Building a superpotential for a three-quarter-power potential for bottom–charm mesons, one function at a time

In the continuum in three dimensions, H = −0.4∇² + V(r), in GeV and GeV⁻¹, for a reduced mass of 1.25, with V(r) = −0.6/r^(3/4) + 0.3r^(3/4). Bound the lowest level E with ℓ = 0 and with ℓ = 1 by factorizing H. Errors are relative to the kinetic energy.

Bounds are rounded outwards (lower ones down, upper ones up). Errors come from the printed numbers, unless stated otherwise.

For ℓ = 0 and any φ(r), let A = d/dr − 1/r + φ. On reduced radial functions H = 0.4A†A + L, where L = V + 0.4(φ′ + 2φ/r − φ²), so E ≥ inf L (Barta), as A†A ≥ 0. If the solution of Au = 0 has a finite norm and energy, it gives the upper bound ⟨L⟩. Maximizing inf L is a convex problem. Of 30 candidate terms, each step adds the one that does best and can be rounded and proved in interval arithmetic, with near ties going to the shorter formula. A few of the others, picked by rank, are compared with it, using unrounded and uncertified optima. The tables give each step's bounds, L at a few radii, and the time to round and prove the lower bound. Errors are measured from the middle of the node count's interval.

1. Alone, r^(1/4) leaves an error of 9.4%. Using a constant instead would make it 3.3 times as large, and using 1/(5 + r) instead would make it 5.1 times as large. With φ = 0.85r^(1/4), L = 0.165/r^(3/4) − 0.289√r + 0.3r^(3/4) ≥ 0.171, tightest at r ≈ 1.3. Here u = r exp(−0.68r^(5/4)).
2. Adding r/√(25 + r²) removes 94% of the error. That gain would be 98% as large with r/(25 + r²), 3.0% with 1/(2 + r) and under 1% with 1/r. With φ = 0.704r^(1/4) + 0.595r/√(25 + r²), L = 0.0336/r^(3/4) − 0.1982464√r + 0.3r^(3/4) + 0.714/√(25 + r²) − 0.335104r^(5/4)/√(25 + r²) − 0.14161r²/(25 + r²) − 0.238r²/(25 + r²)^(3/2) ≥ 0.2022, tightest at r ≈ 0.88 and 2.7. Here u = r exp(−0.5632r^(5/4) − 0.595√(25 + r²)).
3. Adding r e^(−r) removes 83% of the error. That gain would be 92% as large with r/√(1 + r²), 4.1% with 1/(1 + r) and under 1% with 1/r. With φ = 2r^(1/4)/3 + 0.67r/√(25 + r²) + 0.0522r e^(−r), L = −8√r/45 + 0.3r^(3/4) + 0.804/√(25 + r²) − 134r^(5/4)/(375√(25 + r²)) − 0.17956r²/(25 + r²) − 0.268r²/(25 + r²)^(3/2) + 0.06264e^(−r) − 0.02088r e^(−r) − 0.02784r^(5/4) e^(−r) − 0.0279792r²e^(−r)/√(25 + r²) − 0.001089936r²e^(−2r) ≥ 0.20379, tightest at r ≈ 0.81 and 2.4.
4. Adding e^(−2r) removes 33% of the error. That gain would be 94% as large with 1/(1 + r). With φ = 0.64r^(1/4) + 0.728r/√(25 + r²) + 0.0883r e^(−r) + 0.0153e^(−2r), φ′ = 0.16/r^(3/4) + 18.2/(25 + r²)^(3/2) + 0.0883(1 − r)e^(−r) − 0.0306e^(−2r) and L ≥ 0.2039, tightest at r ≈ 1.0 and 2.3.
5. Adding r^(3/8) removes 36% of the error. That gain would be 56% as large with 1/(0.5 + r). The term r^(1/4) drops out. With φ = 0.28r/√(25 + r²) + 0.104r e^(−r) + 0.0953e^(−2r) + 0.71145r^(3/8), φ′ = 7/(25 + r²)^(3/2) + 0.104(1 − r)e^(−r) − 0.1906e^(−2r) + 0.26679375/r^(5/8) and L ≥ 0.20398, tightest at r ≈ 0.55 and 2.0.

A validated node count gives 0.204124054 < E < 0.204124055, with a kinetic energy near 0.352.
step | lower | error | upper | error | L(0.2) | L(0.74) | L(1.4) | L(2.3) | L(4) | time
1 | 0.171 | 9.4% | 0.2056 | 0.42% | 0.512 | 0.198 | 0.172 | 0.210 | 0.329 | 10 ms
2 | 0.2022 | 0.55% | 0.2041317 | 0.0022% | 0.2468 | 0.2026 | 0.2033 | 0.2026 | 0.2096 | 50 ms
3 | 0.20379 | 0.095% | 0.2041263 | 0.00064% | 0.20557 | 0.20380 | 0.20405 | 0.20381 | 0.21189 | 80 ms
4 | 0.2039 | 0.064% | 0.2041260 | 0.00055% | 0.20489 | 0.20395 | 0.20395 | 0.20392 | 0.21132 | 0.2 s
5 | 0.20398 | 0.041% | 0.204124082 | 7.8×10⁻⁶% | 0.20588 | 0.20410 | 0.20411 | 0.20401 | 0.20469 | 0.2 s

Refitting without one term multiplies the final unrounded error by 12 (r/√(25 + r²)), 9.1 (r e^(−r)), ∞ (e^(−2r)) and 43 (r^(3/8)). At step 5 the dual optimum (uncertified), the lowest-energy distribution that these terms can't rule out, puts probabilities 0.0009, 0.3028 and 0.6963 at r ≈ 0.0600, 0.561 and 1.89. Its ⟨r⟩ ≈ 1.49 and ⟨V⟩ ≈ −0.148 compare with the true 1.49 and −0.148.

For ℓ = 1, L = V + 0.4(φ′ + 4φ/r − φ²).

1. Alone, r^(1/4) leaves an error of 11%. Using a constant instead would make it 2.1 times as large, and using 1/(10 + r) instead would make it 2.9 times as large. With φ = 0.74r^(1/4), L = 0.658/r^(3/4) − 0.21904√r + 0.3r^(3/4) ≥ 0.58, tightest at r ≈ 2.4. Here u = r² exp(−0.592r^(5/4)).
2. Adding r e^(−0.1r) removes 95% of the error. That gain would be about as large with r/(100 + r²). With φ = 0.39r^(1/4) + 0.221r e^(−0.1r), L = 0.063/r^(3/4) − 0.06084√r + 0.3r^(3/4) + 0.442e^(−0.1r) − 0.00884r e^(−0.1r) − 0.068952r^(5/4) e^(−0.1r) − 0.0195364r²e^(−0.2r) ≥ 0.6157, tightest at r ≈ 1.0 and 2.9. Here u = r² exp(−0.312r^(5/4) + 22.1e^(−0.1r) + 2.21r e^(−0.1r)).
3. Adding r e^(−0.04r²) removes 65% of the error. That gain would be 83% as large with r/(25 + r²). With φ = 0.4r^(1/4) + 0.24r e^(−0.1r) − 0.0241r e^(−0.04r²), φ′ = 0.1/r^(3/4) + 0.024(10 − r)e^(−0.1r) + 0.000964(2r² − 25)e^(−0.04r²) and L ≥ 0.61679, tightest at r ≈ 1.6 and 3.4.

A validated node count gives 0.61738554 < E < 0.61738555, with a kinetic energy near 0.348.
step | lower | error | upper | error | L(0.7) | L(1.6) | L(2.5) | L(3.5) | L(5) | time
1 | 0.58 | 11% | 0.6206 | 0.92% | 0.906 | 0.612 | 0.581 | 0.615 | 0.710 | 10 ms
2 | 0.6157 | 0.48% | 0.617437 | 0.015% | 0.6179 | 0.6167 | 0.6161 | 0.6167 | 0.6348 | 40 ms
3 | 0.61679 | 0.17% | 0.6173907 | 0.0015% | 0.62611 | 0.61684 | 0.61702 | 0.61681 | 0.62137 | 70 ms

At step 3 the dual optimum (uncertified), the lowest-energy distribution that these terms can't rule out, puts probabilities 0.5205 and 0.4795 at r ≈ 1.623 and 3.565. Its ⟨r⟩ ≈ 2.55 and ⟨V⟩ ≈ 0.270 compare with the true 2.55 and 0.270.

These factorizations alone put the excitation energy between 0.41266 and 0.41342.